Extinction rate of a population with double branching, erosion and triplet annihilation

Each site of an infinite chain is empty (0) or holds a particle (1). Strings of adjacent sites change as follows:
1 → 0 at rate 1
010 → 111 at rate 2
10 → 00 and 01 → 00 at rate 0.5 each
111 → 000 at rate 2
Bound the gap α above the empty state: the supremum of the rates at which the mean particle number decays exponentially from every finite start.

Bounds are rounded outwards (lower ones down, upper ones up). The percentage width comes from the printed bounds.

Let [w] count the occurrences of a pattern w, with * for any site, and let a prime denote the expected rate of change. Empty sites can be eliminated, as in [10] = [1] − [11]. Then
[1]′ = 2[1] − 7[11] − 2[111]
[11]′ = 4[1] − 11[11] + 4[1*1] − 3[111] − 2[1*11] − 2[11*1]

Lower bounds. These equations need not close. It is enough to find a combination F, at least a multiple of the particle number, with F′ ≤ −γF in every finite configuration; then α ≥ γ.
- F = [1] has F′ = 2[1] − 7[11] − 2[111]. On the configurations 1, 11, 101, 111, 1001, 1011, 1101, 1111, −F′/F is −2.00, 1.50, −2.00, 3.33, −2.00, 0.33, 0.33, 4.25. In general −F′ + 2F = 7[11] + 2[111] ≥ 0, which does not show decay.
- F = 3[1] − 2[11] = [1] + 2[01] has F′ = −2[1] + [11] − 8[1*1] + 4[1*11] + 4[11*1]. On the configurations 1, 11, 101, 111, 1001, 1011, 1101, 1111, −F′/F is 0.67, 0.75, 2.00, 2.40, 0.67, 1.29, 1.29, 2.17. In general −F′ − 0.66F = 0.02[1] + 0.32[11] + 4[0101] + 8[0111] + 4[1010] ≥ 0, so α ≥ 0.66.

Upper bounds. Ending the process once its particles span more than 3 sites only speeds the decay. The shapes 1, 11, 101, 111 then have the generator G = [[−4,0,0,2], [3,−3,0,0], [4,0,−8,0], [0,3,1,−6]]. The vector f = (25, 46, 15, 33) has −Gf = (34, 63, 20, 45) ≤ 1.37f, so α ≤ 1.37. Widths 2, 4, 6, 9, 12 with f optimized give 3.00, 1.251, 1.2295, 1.22643, 1.22636 (the last in 4 s).

An F with F′ ≥ −γF likewise gives α ≤ γ. Linear programs over the patterns up to each length, verified in integers, give:
length | α ≥ | α ≤ | seconds
1 | fails (≈ −2.0) | 7.00 | 0.2
2 | 0.708 | 2.71 | 0.2
3 | 0.722 | 2.19 | 0.2
4 | 1.179 | 1.67 | 0.2
5 | 1.208 | 1.35 | 0.4
6 | 1.22589 | 1.256 | 0.7
8 | 1.22634 | 1.2285 | 14

So 1.22634 ≤ α ≤ 1.22636, a width of 0.0016% of the upper bound. Of the lengths tried, 2 is the first to prove exponential extinction.